A donor in a parabolic wire and a transverse magnetic field

The confinement has ω_x = 1 and ω_z = 1, and B = 0.5 lies along z. In effective atomic units and without spin, H = ½(p + A)² + ½x² + ½z² − 1/r, with A = (0, ½x, 0). Enclose E, the lowest level with even parity under (x, y) → (−x, −y) and even parity under z → −z, in the 3D continuum.

Bounds, including intermediate ones, are rounded outwards (lower ones down, upper ones up), and each ε up to which W ≥ 0 is proved is rounded down. Gaps and percentages come from the printed numbers.

Expanded, H = H₀ − 1/r with H₀ = ½p² + 0.625x² + ½z² + ½x p_y. Its normal modes have Ω⁴ − 1.25Ω² = 0, or Ω = 0 and 1.118; Ω = 1 along z. So its spectrum in the sector starts at E₀ ≈ 1.059.

By the diamagnetic inequality, 0.355(p + A)² − 1/r ≥ −0.5/0.71. The rest of H is at least 0.548, so E ≥ −0.157. Giving 0.355p² to the attraction puts its level n = 1 at −0.5/0.71. Then H₀ − 0.355p² has Ω⁴ − 0.3625Ω² = 0, or Ω = 0 and 0.6021; Ω = 0.5385 along z, so it's at least 0.570. Together, E ≥ −0.135. From above, the trial function e^(−λr) with nℓ, m = 1s, 0 has ⟨H⟩ = 0.5λ² − λ + 1.125/λ², and λ = 1.6 gives E ≤ 0.120.

To prove E ≥ ε, show that H − ε has no negative eigenvalue. For a share t of the kinetic energy, write H − ε = [t(p² + λ²)/2 − 1/r] + W. The bracket is diagonal in the Sturmians, which are Coulomb functions with the common exponent λ and ⟨1/r⟩ = 1. Its entries are tλn − 1, with n = radial nodes + ℓ + 1, so only the first few are negative. If W ≥ 0, then W ≥ WP(PWP)⁻¹PW for any projector P (Aronszajn), and with P on a few Sturmians that leaves a finite matrix. For one function φ, with w = ⟨s, Wφ⟩ on each Sturmian s, the determinant changes sign, so that one negative eigenvalue is lifted, if ⟨φ, Wφ⟩ + Σw²/(tλn − 1) < 0. Sturmians left out of a table have w = 0.

Take t = 0.485, λ = 1.8 and ε = −0.028. Then H₀ − 0.2425p² has Ω⁴ − 0.64375Ω² = 0, or Ω = 0 and 0.802340; Ω = 0.717635 along z, so it's at least 0.75998. That is at least ε + tλ²/2 = 0.7577, so W ≥ 0. For the single Sturmian φ with nℓ, m = 1s, 0,
  Wφ = [0.927/r − 1.592 + 0.625x² + ½z² + ½x p_y]φ.
The table has each operator's element between s and φ at λ = 1. By scaling, w is their sum with the weights −1.592/1.8 ≈ −0.884444, 0.625/1.8³ ≈ 0.107167, 0.5/1.8³ ≈ 0.0857339 and 0.5/1.8 ≈ 0.277778, plus 0.927 for s = φ.
s (nℓ, m) | overlap | x² | z² | x p_y | w | tλn − 1 | w²/(tλn − 1)
1s, 0 | 1 | 1 | 1 | 0 | 0.23546 | −0.127 | −0.43655
2s, 0 | −√2/2 | −3√2/2 | −3√2/2 | 0 | 0.21619 | 0.746 | 0.062652
3s, 0 | 0 | √3 | √3 | 0 | 0.33411 | 1.619 | 0.068950
3d, 2 | 0 | 3/2 | 0 | 1/2 | 0.29964 | 1.619 | 0.055457
3d, 0 | 0 | −√6/2 | √6 | 0 | 0.078752 | 1.619 | 0.0038307
3d, −2 | 0 | 3/2 | 0 | −1/2 | 0.021862 | 1.619 | 2.95e-4
4s, 0 | 0 | −1/2 | −1/2 | 0 | −0.096450 | 2.492 | 0.0037330
4d, 2 | 0 | −√6/4 | 0 | 0 | −0.065626 | 2.492 | 0.00173
4d, 0 | 0 | 1/2 | −1 | 0 | −0.032150 | 2.492 | 4.15e-4
4d, −2 | 0 | −√6/4 | 0 | 0 | −0.065626 | 2.492 | 0.00173
The last column and ⟨φ, Wφ⟩ = 0.23546 add up to −0.0023 < 0. That lifts the bracket's only negative entry, so E ≥ −0.028.

Now P takes all Sturmians with n ≤ N. The upper bound is Rayleigh–Ritz's in the same shells, with its own λ, and both are checked in interval arithmetic.
N | functions | λ | t | lower | upper | gap/binding | seconds, given λ
1 | 1 | 1.8 | 0.485 | −0.027 | 0.12 | 0.14 | 0.02
2 | 2 | 2.5 | 0.292 | −0.026 | 0.065 | 0.086 | 0.02
3 | 6 | 2 | 0.408 | −0.0040 | 0.015 | 0.018 | 0.04
5 | 19 | 2 | 0.406 | 0.0016 | 0.0053 | 0.0035 | 0.04
7 | 44 | 2.5 | 0.285 | 0.00376 | 0.00418 | 4.0e-4 | 0.04
10 | 110 | 2.5 | 0.285 | 0.004006 | 0.004044 | 3.6e-5 | 0.1
14 | 280 | 3 | 0.208 | 0.0040302 | 0.00403168 | 1.4e-6 | 0.6
17 | 489 | 3 | 0.2 | 0.00403123 | 0.00403134 | 1.0e-7 | 0.8
With E₀ ≈ 1.059016994, the binding energy obeys 1.05498565 ≤ E₀ − E ≤ 1.05498577, and relative gaps use its lower end. The earlier lower bounds fall short of the best upper one by 15% (diamagnetic inequality), 13% (shared kinetic energy) and 3.0% (one-function projection). For a host like GaAs (mass 0.067, permittivity 12.5) the energy unit is 11.7 meV, so this level lies about 12.3 meV below E₀ at 3.38 T.

Perturbation theory from −1/2 adds 1.125 at first order, and −1161/256 (ℓ = 0) and −37/32 (ℓ = 2) at second order. Its total, −5.07, is below the best lower bound by 481% of the binding energy.

Keeping only the lowest angular momenta, at N = 10 and the same λ, with t searched afresh:
max ℓ | its weight in ψ at N = 17 (uncertified) | lower | upper
0 | 0.9758 | −0.021 | 0.055
2 | 0.0227 | 0.0010 | 0.0086
4 | 0.0013 | 0.00355 | 0.00458
6 | 1.1e-4 | 0.003943 | 0.004105

At N = 10 and λ = 2.5, a small t leaves more Sturmians with tλn < 1, and a large t makes W ≥ 0 fail sooner:
t | 1/(tλ) | W ≥ 0 is proved up to ε = | lower
0.03 | 13.3 | 0.949 | none found
0.07 | 5.71 | 0.802 | 0.00361
0.2 | 2.00 | 0.322 | 0.003967
0.285 | 1.40 | 0.0048 | 0.004006
0.54 | 0.741 | −0.970 | −0.970

The best Ritz function's moments (uncertified), with the first trial's in brackets, are ⟨1/r⟩ ≈ 1.42 (1.60), ⟨x²⟩ ≈ 0.327 (0.391), ⟨y²⟩ ≈ 0.558 (0.391), ⟨z²⟩ ≈ 0.336 (0.391) and ⟨L_z⟩ ≈ 0.0418 (0).

Other levels, bounded the same way:
sector | level | lower | upper | level − E ≥ | ≤
even m, odd in z | 1 | 1.4399 | 1.4400 | 1.4358 | 1.4360
odd m, even in z | 1 | 0.7160 | 0.7179 | 0.7119 | 0.7139
odd m, odd in z | 1 | 1.7778 | 1.7851 | 1.7737 | 1.7811

The sector's lowest level of H + gz² is concave in g, and its slope is the mean ⟨z²⟩. So the chords between lower bounds at ±g and E ≤ 0.00403134 enclose that mean.
g | lower at g | lower at −g | mean ≥ | ≤
0.1 | 0.03664848 | −0.03079337 | 0.326 | 0.349
0.01 | 0.00738416 | 0.00065639 | 0.3352 | 0.3375
0.002 | 0.00470355 | 0.00335803 | 0.33610 | 0.33666